A moment bootstrap for the t–J model on the square lattice at n = 2/3

Spin-½ electrons move on an infinite two-dimensional lattice, and the operators c are projected so that no site is doubly occupied. The bond vectors, in the lattice basis, are (1,0), (0,1). Each site has four bonds.

  H = Σ_bonds [−t T_ij + J(S_i·S_j − (1/4) n_i n_j)],

with T_ij = Σ_σ (c†_iσ c_jσ + h.c.), n_i = n_i↑ + n_i↓ and S_i the spin at i. Here t = 1 and J = 1.5. There are n = 2/3 electrons per site, and e is the ground-state energy per site. Which families of operators raise the lower bound on e most?

Bounds on e are rounded outwards (lower ones down, upper ones up). Gaps and percentages come from the rounded bounds.

For any operators O_a, the matrix ⟨O_a† O_b⟩ is positive semidefinite. The expectation values (moments) of a ground state averaged over the symmetries of H obey this. So the least energy of all symmetric moments that do, and that have the given density, is a lower bound, which a sum of squares certifies. Sites are named by position, so 10 is the site at (1,0). The equation of motion
  [c↑(11), H] = −[c↑(01) + c↑(10) + c↑(12) + c↑(21)] − 0.375 [n(01) + n(10) + n(12) + n(21)] c↑(11) + 0.75([S(01) + S(10) + S(12) + S(21)]·σ c(11))↑ + 0.5 n(11) [c↑(01) + c↑(10) + c↑(12) + c↑(21)] − (S(11)·σ [c(01) + c(10) + c(12) + c(21)])↑
suggests which O to try, with σ the Pauli matrices.

Positive density matrices on single bonds, kept throughout, give e ≥ −2.3334. At that optimum the amplitudes g = ⟨c†_i↑ c_j↑⟩ around a site have Σg² = 4 × 0.1667² ≈ 0.111, within Pauli's limit ⟨n↑⟩(1 − ⟨n↑⟩) = 0.333 × 0.667 ≈ 0.222. Operators are taken from windows: those of radius 0 to 3, counted in bonds, around the sites 00 01 10 hold 3, 10, 21 and 36 sites. Taking as O every c_i and c†_i in the largest window gives −2.2793. That optimum has Σg² = 4 × 0.140² ≈ 0.078. The site is empty, spin up or spin down with probabilities 0.333, 0.3335 and 0.3335, and Cauchy–Schwarz limits Σg² to 0.333 × 0.3335 ≈ 0.111. With windows of radius 0, 1, 2 and 3 this bound is −2.3334, −2.2976, −2.2846 and −2.2793.

Upper bounds come from trial states. Uncorrelated sites, filled at random, have energy −1/3. A Fermi sea with one fixed spin direction on each site in a quadrupled cell (a net spin of 0.08 per site, densities that differ by up to 0.51 on equivalent sites) gives e ≤ −0.9560. Separate strips holding 7/8 of the bonds, in matrix-product states of bond dimension 120, give e ≤ −1.3227. A gap is the distance from a lower bound to −1.3227, relative to the energy −1/3 + 1.3227 ≈ 0.9894 gained over the uncorrelated sites.

Each round now tries every remaining family and keeps the best. One-site operators fill the window of radius 3, and the others that of radius 2, which has 30 bonds. Here a pair i, j is a bond; a triple i, j, k is any three connected sites; l is two bonds from i; ñ_i = n_i − 2/3. Adjoints and all spin components are included. The 5-site ρ is the density matrix of the sites 00 01 02 10 11. A ground state also has ⟨[H, O]⟩ = 0, which is tried for number-conserving O of low degree whose equation needs no new moments. Trials above a size limit were skipped. Each entry is the rise of the rounded lower bound, in percent of the distance 0.9566 from −2.2793 to the upper bound, and 0 stands for anything under 0.05.
family | new moments at first | round 1 | round 2 | round 3 | round 4
{n_i, S_i, c†_i c_j} | 199 | 12.4 | 1.4 | 0.1 | 0
c_i c_j | 54 | 0 | 0 | 0 | 0
ñ_i c_j | 133 | 4.0 | 4.1 | 3.0 | kept
S_i c_j | 211 | 62.5 | kept | kept | kept
c_i c_j c_k | 633 | 0 | 0 | 0.1 | 0.2
c†_i c_l | 249 | 0 | 0 | 0 | 0
c_i c_l | 137 | 0 | 0 | 0 | 0
ñ_i c_l | 301 | 0 | 0.2 | 0.4 | 0.6
S_i c_l | 507 | 0 | 7.6 | 2.4 | not tried
5-site ρ | 454 | 62.1 | 7.6 | kept | kept
⟨[H, O]⟩ = 0 | 0 | no equations | no equations | 0.2 | 0.2
Once S_i c_j is in, the gain from S_i c_l grows from 0% to 7.6%. Most of what 5-site ρ offered in round 1 is also supplied by S_i c_j. Most of what {n_i, S_i, c†_i c_j} offered in round 1 is also supplied by S_i c_j.

In the ladder each row adds to those above it. The last columns are some uncertified means at one optimum. Sums and limits use their unrounded values.
added | moments | largest matrix | seconds for this solve alone | lower bound | gap | T_ij | S_i·S_j | n_i n_j | Σg² | its Cauchy–Schwarz limit
bonds only | 4 | 2 | <0.1 | −2.3334 | 102% | 0.667 | −0.250 | 0.333 | 0.111 | 0.111
c_i | 26 | 36 | <0.1 | −2.2793 | 97% | 0.559 | −0.291 | 0.387 | 0.078 | 0.111
S_i c_j | 237 | 96 | 0.6 | −1.6814 | 36% | 0.362 | −0.201 | 0.474 | 0.033 | 0.111
5-site ρ | 660 | 96 | 1 | −1.6084 | 29% | 0.382 | −0.172 | 0.440 | 0.036 | 0.111
ñ_i c_j | 874 | 156 | 3 | −1.5797 | 26% | 0.392 | −0.159 | 0.426 | 0.038 | 0.111
ñ_i c_l | 1527 | 254 | 10 | −1.5735 | 25% | 0.388 | −0.159 | 0.427 | 0.038 | 0.111
A spin with four neighbours has Σ_j S_i·S_j ≥ −1.5. In the row 'c_i', a site holds a spin with probability 0.667, which allows −1.001, yet the sum is −1.162. The later rows respect this to 0.01.

From the bound −1.5735 after round 4, leaving out S_i c_j costs 0.1056; c_i costs 0.0984; 5-site ρ costs 0.0618; ñ_i c_j costs 0.0308; ñ_i c_l costs 0.0062.

The gap 0.2508 of the best bound splits among the terms of H by the difference of their uncertified means:
term | coefficient per site | mean in the bound | in the best trial state | part of the gap
T_ij | −2 | 0.3876 | 0.3076 | 0.160
S_i·S_j | 3 | −0.1593 | −0.1280 | 0.094
n_i n_j | −0.75 | 0.4271 | 0.4316 | −0.003

Result: −1.5735 ≤ e ≤ −1.3227, a gap of 25%. The best mean-field energy found, −0.9560, is too high by 0.3667 to 0.6175.